Casimir bounds for spins 3/2 and 2 on a triply bridged pair of tetrahedra

Sites 1, 8 have spin s = 3/2; sites 2…7 have spin s = 2. H = Σ J Sᵢ·Sⱼ over 15 bonds:
J = 2 on 1–2, 1–3, 1–4, 5–8, 6–8, 7–8
J = 1 on 2–3, 2–4, 2–7, 3–4, 3–6, 4–5, 5–6, 5–7, 6–7
Bound E₀, the lowest of its 250,000 energies, by splitting H into solvable pieces.

Bounds are rounded outwards (lower ones down, upper ones up). Gaps, the slack and its shares come from the printed numbers.

If H is a sum of pieces, E₀ is at least the sum of their lowest eigenvalues. S(A) sums the spins on the sites A, so S(A)² = Σ s(s+1) + 2Σ Sᵢ·Sⱼ. Two such spins of sizes a and b, coupled to c (written a ⊗ b → c), have S(A)·S(B) = [c(c+1) − a(a+1) − b(b+1)]/2. Images are under the 12 symmetries generated by (2 3)(6 7), (3 4)(5 6) and (1 8)(2 5)(3 6)(4 7).

Minimizing each bond, E₀ ≥ −6×2×(3/2)×(2 + 1) − 9×2×(2 + 1) = −108. That would need S₂·S(1,3,4,7) = −4.5 − 3×6 = −22.5, below its minimum −17.

A star is a site with some of its neighbours. A linear program shares the couplings among stars:
  0.5 S₂·S(1,3,4,7) ≥ −0.5×2×(15/2 + 1) = −8.5 [6 images]
  1.5 S₁·S(2,3,4) ≥ −1.5×(3/2)×(6 + 1) = −15.75; likewise S₈·S(5,6,7)
Pairs in several pieces get their full J: 1.5 + 0.5 = 2 on 1–2; 2×0.5 = 1 on 2–3, 2–7 (and pairs equivalent by symmetry). So E₀ ≥ −6×8.5 − 2×15.75 = −82.5. No weights do better: ⟨Sᵢ·Sⱼ⟩ = −3.5 on 1–2, 1–3, 1–4, 5–8, 6–8, 7–8; −4.75 on 2–3, 2–4, 3–4, 5–6, 5–7, 6–7; −4 on 2–7, 3–6, 4–5 obeys all such inequalities at this energy. But it makes S(1,2,3,4)² = 21.75 + 2×(−3×3.5 − 3×4.75) = −27.75, below its minimum 0.75.

Adding triangles and tetrahedra:
  0.5 S₁·S(2,3,4) ≥ −0.5×(3/2)×(6 + 1) = −5.25; likewise S₈·S(5,6,7)
  0.5 S(1,2,3,4)² ≥ 0.5×(1/2)×(3/2) = 0.375; likewise S(5,6,7,8)²
  0.5 S₂·S(1,7) ≥ −0.5×2×(7/2 + 1) = −4.5; likewise S₃·S(1,6), S₄·S(1,5), S₅·S(4,8), S₆·S(3,8) and S₇·S(2,8)
Pairs in several pieces get their full J: 1 + 2×0.5 = 2 on 1–2; 2×0.5 = 1 on 2–7 (and pairs equivalent by symmetry). Subtract the squares' s(s+1) terms, 1×3.75 + 3×6 = 21.75. So E₀ ≥ −2×5.25 + 2×0.375 − 6×4.5 − 21.75 = −58.5. Bicliques such as S(1,2)·S(3,4) gain nothing.

S(A)², S(B)² and S(A)·S(B) commute, so mixed pieces are solvable too, bonded or not:
  (27/100) S₁·S(2,3,4,8) + (1/25) S(2,3,4,8)² is least at 3/2 ⊗ 9/2 → 3: (27/100)×(−33/4) + (1/25)×(99/4) = −99/80 [2 images]
  (37/100) S(1,2)·S(3,4,7) + (3/8) S(1,2)² + (2/25) S(3,4,7)² is least at 1/2 ⊗ 1 → 1/2: (37/100)×(−1) + (3/8)×(3/4) + (2/25)×2 = 57/800 [6 images]
  −(9/100) S(1,2)·S(5,6,8) + (1/25) S(1,2)² + (1/25) S(5,6,8)² is least at 1/2 ⊗ 1/2 → 1: −(9/100)×(1/4) + (1/25)×(3/4) + (1/25)×(3/4) = 3/80 [6 images]
  −(9/50) S₁·S(5,6,7) + (1/25) S(5,6,7)² is least at 3/2 ⊗ 3 → 9/2: −(9/50)×(9/2) + (1/25)×12 = −33/100 [2 images]
  −(7/50) S(2,7)·S(3,6) + (13/200) S(2,7)² + (13/200) S(3,6)² is least at 0 ⊗ 0 → 0: −(7/50)×0 + (13/200)×0 + (13/200)×0 = 0 [3 images]
Pairs in several pieces get their full J: 3/4 + 2×37/100 + 27/100 + 3×2/25 = 2 on 1–2; 37/100 + 2/25 − 3×9/100 − 9/50 = 0 on 1–5; 2×27/100 − 6×9/100 = 0 on 1–8; 2×37/100 + 4/25 + 3×2/25 − 7/50 = 1 on 2–3; 2×4/25 − 2×9/100 − 7/50 = 0 on 2–5; 2×37/100 + 2×13/100 = 1 on 2–7 (and pairs equivalent by symmetry). Subtract the squares' s(s+1) terms, (281/100)×(15/4) + (567/100)×6 = 17823/400. So E₀ ≥ −2×99/80 + 6×57/800 + 6×3/80 − 2×33/100 − 17823/400 = −1176/25.

Any state's mean energy bounds E₀ from above. A collinear state with 2, 3, 5, 8 down frustrates 1–4, 2–3, 5–8, 6–7 and gives −4×6 − 7×4 + 2×4 + 2×6 = −32. In a coupled state Sᵢ acts as gᵢS(A) (projection theorem), with g = 1 at first. Joining A to B adds the energy K times the product S(A)·S(B), where K = Σ J gᵢgⱼ over the bonds between them:
  Align S(2,3) to 4: g = 1/2, inner bonds 1×4 = 4.
  Align S(6,7) to 4: g = 1/2, inner bonds 1×4 = 4.
  S₁ with S(2,3), 3/2 ⊗ 4 → 5/2: product (8.75 − 3.75 − 20)/2 = −7.5, K = 2×2×(1/2) = 2, energy −15; g scales by (3.75 − 7.5)/8.75 = −3/7 and 10/7.
  S(1,2,3) with S₅, 5/2 ⊗ 2 → 9/2: product (24.75 − 8.75 − 6)/2 = 5, K = 0, energy 0; g scales by (8.75 + 5)/24.75 = 5/9 and 4/9.
  S(6,7) with S₈, 4 ⊗ 3/2 → 5/2: product (8.75 − 20 − 3.75)/2 = −7.5, K = 2×2×(1/2) = 2, energy −15; g scales by (20 − 7.5)/8.75 = 10/7 and −3/7.
  S(1,2,3,5) with S₄, 9/2 ⊗ 2 → 5/2: product (8.75 − 24.75 − 6)/2 = −11, K = 2×(−5/21) + 2×1×(25/63) + 1×(4/9) = 16/21, energy −176/21; g scales by (24.75 − 11)/8.75 = 11/7 and −4/7.
  S(1…5) with S(6,7,8), 5/2 ⊗ 5/2 → 0: product (0 − 8.75 − 8.75)/2 = −8.75, K = 2×1×(275/441)×(5/7) + 2×1×(44/63)×(5/7) + 2×(−3/7)×(44/63) = 3982/3087, energy −9955/882.
So E₀ ≤ 2×4 − 2×15 − 176/21 − 9955/882 < −41.667, with S = 0.

method | certified E₀ | relative gap to −43.954
15 bonds | ≥ −108.000 | 146%
+ 74 stars | ≥ −82.500 | 88%
+ 10 triangles and tetrahedra | ≥ −58.500 | 33%
+ 9 bicliques | ≥ −58.500 | 33%
19 pieces as above | ≥ −47.040 | 7.0%
best mixed pieces found (<0.1 s) | ≥ −46.522 | 5.8%
SDP, ⟨O†O⟩ ≥ 0 for O linear in the spins (6 moments, <0.1 s) | ≥ −51.001 | 16%
SDP, O quadratic (59 moments, 0.1 s) | ≥ −44.948 | 2.3%
collinear | ≤ −32.000 | 27%
coupled | ≤ −41.667 | 5.2%
matrix-product state (70 multiplets kept, S = 0, 1 s) | ≤ −43.954 | 0

Uncertified ⟨Sᵢ·Sⱼ⟩, averaged over images, in the matrix-product state (coupled state in brackets): −2.01 (−1.63) on 1–2, −0.72 (−1.58) on 2–3, −5.16 (−4.23) on 2–7. The last split's slack, −43.954 + 47.04 = 3.086, divides among its pieces by how far their means in that state (from unrounded correlations) exceed their minima:
piece | mean | minimum | share with images
0.37 S(1,2)·S(3,4,7) + 0.375 S(1,2)² + 0.08 S(3,4,7)² | 0.262 | 57/800 | 37%
−0.09 S(1,2)·S(5,6,8) + 0.04 S(1,2)² + 0.04 S(5,6,8)² | 0.169 | 0.0375 | 26%
−0.14 S(2,7)·S(3,6) + 0.065 S(2,7)² + 0.065 S(3,6)² | 0.26 | 0 | 25%
0.27 S₁·S(2,3,4,8) + 0.04 S(2,3,4,8)² | −1.143 | −1.2375 | 6%
−0.18 S₁·S(5,6,7) + 0.04 S(5,6,7)² | −0.237 | −0.33 | 6%